A Peierls distortion of the t–J model on the sawtooth chain at n = 1/2

Spin-½ electrons move on an infinite one-dimensional lattice with sites A and B in each cell, and the operators c are projected so that no site is doubly occupied. Each cell's bonds, with the far end's cell offset in brackets, are of two types:
  α (base): A–A(1), with t = −1, J = 0.2
  β (teeth): A–B, B–A(1), with t = −0.7, J = 0.1
Coordination numbers are 4 for A, and 2 for B.

  H = Σ_bonds [−t T_ij + J(S_i·S_j − (1/4) n_i n_j)],

with T_ij = Σ_σ (c†_iσ c_jσ + h.c.), n_i = n_i↑ + n_i↓ and S_i the spin at i. There are n = 1/2 electrons per site, or 1 per cell, and e is the ground-state energy per site. A static distortion multiplies t by 1 + u on A–B, and by 1 − u on B–A(1), at an elastic cost Ku² per site, with |u| ≤ 1. For which K does the minimum of Φ = e(u) + Ku² provably lie at u ≠ 0, and where?

Bounds on e, Φ and |u| are rounded outwards (lower ones down, upper ones up), and the limits on K down. Gaps come from the printed numbers.

Lower bounds come from Anderson's argument. In a symmetry-averaged state equivalent terms have equal means, so one cell of H − μ Σ n_i has the same mean as any cluster operator h with the same total coefficient for each type of term. That mean is at least the lowest level of h over all particle numbers. At u ≠ 0 only the symmetries that keep the distortion count, so some types split. The coefficients are optimized on the sites A0 B0 A1 B1 A2, and then on A0 B0 A1 B1 A2 B2 A3 B3 A4, in 4 s a point. Sites are named by position, so B1 is site B of cell 1. Upper bounds are from matrix-product states of bond dimension up to 56. The gap between the two is given relative to the energy 0.5763 that the undistorted trial state gains over uncorrelated sites, filled at random. At u = 0 these have energy −0.0125.

At u = 0, with sites numbered from 1 as listed, the coefficients on five sites, at μ = −0.37, round to
  h = (T_13 + T_35)/2 + 0.35(T_12 + T_45)/2 + 1.05(T_23 + T_34)/2 + 0.2(S_1·S_3 + S_3·S_5)/2 − 0.05(S_1·S_2 + S_4·S_5)/2 + 0.25(S_2·S_3 + S_3·S_4)/2 − 0.05(n_1 n_3 + n_3 n_5)/2 − 0.12(n_1 n_2 + n_4 n_5)/2 + 0.07(n_2 n_3 + n_3 n_4)/2 + 0.32(n_1 + n_5)/2 + 0.05 n_3 + 0.37(n_2 + n_4)/2.
With 0, 1, 2, … electrons the lowest levels are about 0.00, −0.837, −0.839, −0.839, −0.63, 0.46. The proved minimum gives e ≥ [−0.8393 − 0.37]/2 ≥ −0.6047. A separate certificate, not shown, has less rounded coefficients, and its own minimum over all particle numbers gives −0.6045.

At u = 0.5, the coefficients on five sites, at μ = −0.371, round to
  h = 0.444 T_13 + 0.556 T_35 + 0.108 T_12 + 0.942 T_34 + 0.155 T_23 + 0.195 T_45 − 0.001 S_1·S_3 + 0.201 S_3·S_5 + 0.123 S_1·S_2 − 0.023 S_3·S_4 + 0.161 S_2·S_3 − 0.061 S_4·S_5 + 0.064 n_1 n_3 − 0.114 n_3 n_5 − 0.12 n_1 n_2 + 0.095 n_3 n_4 + 0.037 n_2 n_3 − 0.062 n_4 n_5 + 0.033 n_1 + 0.155 n_3 + 0.183 n_5 + 0.079 n_2 + 0.292 n_4.
The levels are about 0.00, −0.935, −0.942, −0.942, −0.941, 0.38. The proved minimum gives e ≥ [−0.9425 − 0.371]/2 ≥ −0.6568. A separate certificate with less rounded coefficients gives −0.6567.

The table's other lower bounds, including all those on 9 sites, come from separate certificates that are not shown. Unless stated otherwise, what follows uses the better lower bound in each row.
u | lower bound, 5 sites | lower bound, 9 sites | upper bound | gap
0 | −0.6045 | −0.5939 | −0.5888 | 0.88%
0.1 | −0.6066 | −0.5963 | – | –
0.2 | −0.6131 | −0.6033 | −0.5988 | 0.78%
0.3 | −0.6239 | −0.6148 | −0.6108 | 0.69%
0.4 | −0.6385 | −0.6303 | −0.6269 | 0.59%
0.5 | −0.6567 | −0.6495 | −0.6466 | 0.50%
0.6 | −0.6814 | −0.6720 | −0.6693 | 0.47%
0.8 | −0.7530 | −0.7367 | −0.7338 | 0.50%
1 | −0.8326 | −0.8135 | – | –

The lattice distorts if some trial state has Φ below the lower bound at u = 0:
  u = 0.2: (−0.5939 + 0.5988)/0.2² proves it for K < 0.122
  u = 0.3: (−0.5939 + 0.6108)/0.3² proves it for K < 0.187
  u = 0.4: (−0.5939 + 0.6269)/0.4² proves it for K < 0.206
  u = 0.5: (−0.5939 + 0.6466)/0.5² proves it for K < 0.210
  u = 0.6: (−0.5939 + 0.6693)/0.6² proves it for K < 0.209
  u = 0.8: (−0.5939 + 0.7338)/0.8² proves it for K < 0.218
So u ≠ 0 for every K < 0.218. The bound from five sites would reach K < 0.202. If the trial energy at u = 0 were exact, the limit would be 0.250.

A symmetry reverses u, and e is concave in u since H is linear in it. So between grid points e lies above the chords of the lower bounds. At K = 0.17 the best trial state has Φ ≤ −0.7338 + 0.17 × 0.8² ≤ −0.6250.
range of u | slope of the chord | Φ is at least | verdict
0 to 0.1 | −0.024 | −0.5948 | excluded
0.1 to 0.2 | −0.07 | −0.5965 | excluded
0.2 to 0.3 | −0.115 | −0.5995 | excluded
0.3 to 0.4 | −0.155 | −0.6031 | excluded
0.4 to 0.5 | −0.192 | −0.6070 | excluded
0.5 to 0.6 | −0.225 | −0.6108 | excluded
0.6 to 0.8 | −0.3235 | −0.6279 | possible
0.8 to 1 | −0.384 | −0.6435 | possible
Solving for the crossings, and rounding outwards, leaves 0.75 ≤ |u| ≤ 1.

At K = 0.12, u = 0.8 gives Φ ≤ −0.6570, which leaves 0.77 ≤ |u| ≤ 1. At K = 0.3, u = 0 gives Φ ≤ −0.5888, which leaves |u| ≤ 0.29. At K = 1, u = 0 gives Φ ≤ −0.5888, which leaves |u| ≤ 0.09.